Ground state of 30 particles with the Yukawa repulsion exp(−r)/r in a 2D Mexican-hat trap

30 identical classical particles move in 2 dimensions, each with the energy U = ρ⁴/4 − ρ² at distance ρ from the centre. Each of the 435 pairs adds v = exp(−r)/r, with r the straight-line distance. Enclose the lowest energy E₀ over all configurations.

Bounds are rounded outwards (lower ones down, upper ones up). Gaps come from the printed bounds.

The tangent in r² at r = 2.37 gives v ≥ 0.1059 − 0.011833r² (rounded outwards). As Σ_pairs r² ≤ 30 Σρ², each particle is left with U − 0.35499ρ² ≥ −1.836, and E₀ ≥ −9.1. A regular 30-gon at ρ = 1.87 has the distances 0.391, 0.778, 1.156, 1.521, 1.87, 2.198, 2.503, 2.779, 3.026, 3.239, 3.417, 3.557, 3.658, 3.72, 3.74. Unrounded, they give v = 1.73, 0.591, 0.272, 0.144, 0.0824, 0.0505, 0.0327, 0.0223, 0.0160, 0.0121, 0.00961, 0.00802, 0.00705, 0.00652, 0.00635, with U = −0.4398, so E₀ ≤ 76.5.

The best of 600 numerical descents (2 mirror lines), with its particles grouped by ρ, and with distances and energies from the unrounded positions:
particles | ρ | azimuths φ (°) | nearest r | ΣU | Σv within
2 | 0.469 | 40 220 | 0.893 | −0.42 | 0.42
10 | 1.22 to 1.33 | 22 59 95 130 166 202 239 275 310 346 | 0.7 to 0.76 | −9.64 | 8.35
18 | 1.96 to 2.02 | 0 20 40 61 81 101 120 140 160 180 200 220 241 261 281 300 320 340 | 0.67 to 0.71 | −1.19 | 19.03
Pairs between rows add 4.88 (1 with 2), 2.75 (1 with 3), 25.11 (2 with 3). The total, verified and rounded up, gives E₀ ≤ 49.29.

Let K(x, x′) = Σ_m K_m(ρ, ρ′) cos m(φ − φ′). If each K_m is a positive semidefinite form in a few functions of ρ, then Σ_ij K, with i = j included, is a sum of squares. Subtracting it and sharing the one-body terms among the pairs gives E₀ ≥ 435 min [v − 2K(x, x′) + W(x) + W(x′)] with W = [U − K(x, x)]/29. With functions adapted to the trial configuration above, a semidefinite program picks K at sampled positions, and the minimum is then bounded rigorously on small cells, and far out by the growth of U. Its dual, the relaxed optimum, is a pair distribution that no configuration need have. The table gives its (uncertified) particle count and mean ρ in zones cut midway between the rows above. Gaps are relative to 30a|v′(a)| = 36.4, with a = 0.696 the median nearest distance.
functions for m = 0, 1, … | relaxed optimum | lower bound | gap | seconds
4 2 2 1 1 1 | 2.41 at 0.65, 1.3 at 1.27, 26.29 at 1.8 | 30.9 | 51% | 6.0
5 3 3 2 2 1 1 1 1 | 2.63 at 0.66, 4.69 at 1.36, 22.68 at 1.85 | 40.46 | 24% | 8.4
6 5 4 4 3 3 3 2 2 2 1 1 1 | 1.4 at 0.46, 8.7 at 1.18, 19.9 at 1.95 | 47.49 | 4.9% | 11
9 7 6 6 6 5 5 4 4 3 3 3 2 2 2 1 1 1 1 | 2.66 at 0.59, 10.05 at 1.33, 17.29 at 1.99 | 49.07 | 0.60% | 35
11 9 9 8 8 7 7 7 6 6 5 5 5 4 4 3 3 3 2 2 2 2 1 1 1 | 2.47 at 0.55, 10.08 at 1.31, 17.45 at 1.99 | 49.15 | 0.38% | 81

A harmonic costs nothing on a thin ring where its own sum vanishes. On the trial's largest row, the unrounded angles give Σ_ij cos m(φ − φ′) = 0, 0.02, 0, 6×10⁻⁶, 0, 0.0002, 0, 0.02, 0, 0.04, 0, 0.0002, 0, 0.002 for m = 1 to 14. Most of the best kernel's gap of 0.14 is lost in passing from sampled positions to whole cells.

The number n of particles with ρ < 0.875 is 2 in the trial and 2.47 in the best kernel's relaxed optimum. Once n is fixed, pairs with two, one or no particles there can have separate minima. For n = 2 a new kernel gives 1 × 0.10399 + 56 × 0.11139 + 378 × 0.11332 ≥ 49.17. One more kernel is made for n = 0 to 1 together and one for n = 3 to 30 together (233 s in all), and each n takes the best bound from any kernel, the earlier ones included:
n | E, at least
0 | 49.46
1 | 49.28
2 to 3 | 49.17
4 | 49.24
5 to 30 | 49.32
Bounds above 49.29 rule out all but n = 1 to 4 for a ground state. In all, 49.17 ≤ E₀ ≤ 49.29, a gap of 0.33% against the tangent's 160%.